Bounds on the spin states of a linear bridge between formally t₂g¹ and t₂g⁴ ions

The cluster has eight orbitals and nine electrons, with model parameters in eV:
- ion A: orbitals xz, yz and xy at ε = 0.5; U = 3, J = 0.5
- ligand L: orbitals x and y at ε = 0; no interaction
- ion B: orbitals xz, yz and xy at ε = −5.5; U = 3, J = 0.5
Each atom has Σ εᵢnᵢ + U Σ nᵢ↑nᵢ↓, plus Kanamori's (U − 5J/2)nᵢnⱼ − 2J Sᵢ·Sⱼ + J(c†ᵢ↑c†ᵢ↓cⱼ↓cⱼ↑ + h.c.) for each pair of its orbitals. The hopping −t Σσ (c†ᵢσ cⱼσ + h.c.) has t = 0.5 for A(xz)–L(x), A(yz)–L(y), B(xz)–L(x) and B(yz)–L(y).

E(S) is this finite model's lowest energy with total spin S, measured from −10 eV, the rounded minimum without hopping. Which spin is lowest, and how much of the Hilbert space does a proof need?

Bounds are rounded outwards (lower ones down, upper ones up, after a tiny safety margin that can shift even round values). Unless stated otherwise, differences and percentages come from the printed numbers.

Write n(s) for an atom with n electrons and spin s. The atomic multiplets used below are
- A: 1(1/2) at 0.5; 2(1) at 2.5; 2(0) at 3.5; 3(3/2) at 6; 3(1/2) at 7.5
- L: 0 for any filling
- B: 3(1/2) at −10.5 and −9.5; 4(1) at −10.5; 4(0) at −9.5; 5(1/2) at −7.5

Sort the states of spin S into classes by the multiplet on each atom. If a state's parts have lengths xₖ, then ⟨H⟩ ≥ Σ fₖxₖ² − 2Σ τₖₗxₖxₗ, where fₖ is class k's atomic energy and τₖₗ, for l < k, is the norm of the hopping between two classes. So this comparison matrix's lowest eigenvalue bounds E(S) from below. H also conserves the parity of the electron count in each of {A(xz), L(x), B(xz)}, {A(yz), L(y), B(yz)}, A(xy) and B(xy), so each parity sector can have its own matrix, and E(S) is at least the least of their bounds. Numerically a lowest state lies in (odd, odd, odd, even) for S = 1/2 and 3/2. There the matrix has 84 classes for S = 1/2 and 62 classes for S = 3/2, of which the table lists the main ones.

class | A L B | f | τ to earlier rows, S = 1/2 | τ to earlier rows, S = 3/2 | x² at the bound, S = 3/2 | true weight
1 | 1(1/2) 4(0) 4(1) | 0 | – | – | 0.753 | 0.798
2 | 1(1/2) 4(0) 4(0) | 1 | – | no such state | – | –
3 | 2(1) 3(1/2) 4(1) | 2 | 0.866 to 1 | 0.866 to 1 | 0.153 | 0.128
4 | 2(1) 4(0) 3(1/2) | 2 | 0.433 to 3 | 0.433 to 3 | 0.007 | 0.002
5 | 1(1/2) 3(1/2) 5(1/2) | 3 | 0.707 to 1, 0.707 to 2 | 0.707 to 1 | 0.039 | 0.039
6 | 2(0) 3(1/2) 4(1) | 3 | 0.500 to 1 | 0.500 to 1 | 0.019 | 0.019
7 | 2(1) 3(1/2) 4(0) | 3 | 0.866 to 2, 0.559 to 4 | 0.559 to 4 | 0.002 | 0.0003
8 | 2(1) 4(0) 3(1/2) | 3 | 0.433 to 3, 0.382 to 7 | 0.433 to 3, 0.382 to 7 | 0.003 | 0.001
9 | 2(1) 2(0) 5(1/2) | 5 | 0.750 to 3, 0.612 to 5, 0.500 to 7 | 0.750 to 3, 0.612 to 5, 0.500 to 7 | 0.007 | 0.004
10 | 2(1) 2(1) 5(1/2) | 5 | 0.500 to 3, 0.612 to 5, 0.661 to 7 | 0.500 to 3, 0.500 to 5, 0.661 to 7 | 0.004 | 0.002
11 | 3(3/2) 2(1) 4(1) | 5.5 | 0.816 to 3 | 0.816 to 3 | 0.004 | 0.003
12 | 2(0) 2(0) 5(1/2) | 6 | 0.612 to 5, 0.750 to 6 | no such state | – | –
13 | 3(1/2) 2(0) 4(1) | 7 | 0.612 to 3, 0.500 to 6 | 0.612 to 3, 0.500 to 6 | 0.002 | 0.001
14 | 3(1/2) 2(1) 4(1) | 7 | 0.500 to 3, 0.750 to 6 | 0.500 to 3, 0.750 to 6 | 0.002 | 0.0004
the rest | … | … | … | … | 0.005 | 0.002

With their entries unrounded, the whole matrices' lowest eigenvalues are at least −0.6798 and −0.6319. Next, keep all states below a cut in f. Alone they give an upper bound. Keeping their coupling to the rest, whose own block is replaced by floors from its comparison matrix, gives a lower bound. For S = 3/2 the cuts keep 12, 68, 275, 688 and 1151 of 1344 states. The last row is a verified diagonalization, and the others took 61 s in all.

method | E(1/2) | E(3/2)
classes by charge alone | ≥ −0.8436 | ≥ −0.8164
classes by multiplet | ≥ −0.9079 | ≥ −0.8387
classes by multiplet and parity | ≥ −0.7419 | ≥ −0.7314
cut at 1 eV | [−0.742, 0.001] | [−0.732, 0.001]
cut at 3 eV | [−0.688, −0.345] | [−0.661, −0.341]
cut at 6 eV | [−0.5802, −0.5442] | [−0.5875, −0.5565]
cut at 10 eV | [−0.5723, −0.5706] | [−0.5809, −0.5796]
cut at 16 eV | [−0.5721, −0.5720] | [−0.5808, −0.5807]
all states | [−0.57205, −0.57204] | [−0.58072, −0.58071]

For S = 3/2 the multiplet bound in the sector shown misses the last row's upper end by 0.05119 eV, or 8.8% of |E(3/2)|, which measures the gain from hopping. Making the true state's couplings between classes all negative accounts for <0.1% of the unrounded slack; that part is interference around loops of classes. Finer classes needn't help: for S = 1/2 and 3/2, splitting the charge classes by multiplet lowers the bound. The ground state is a quartet, as the same diagonalization puts the spins not shown at or above 0.042 eV, and the doublet is 8.66 to 8.68 meV higher. Given its upper bound, the rows down to the cut at 6 eV already exclude the other spin shown. Comparing the bounds by multiplet and parity with each other would wrongly favour S = 1/2.

With every hopping scaled, the bound by multiplet and parity and a Lanczos vector give these brackets.

factor | E(1/2) | E(3/2) | width/|E(3/2)|
0.25 | [−0.03928, −0.03880] | [−0.03909, −0.03885] | 0.62%
0.5 | [−0.1598, −0.1522] | [−0.1567, −0.1530] | 2.4%
1.5 | [−1.788, −1.190] | [−1.745, −1.221] | 43%
2 | [−3.125, −1.955] | [−3.030, −2.023] | 50%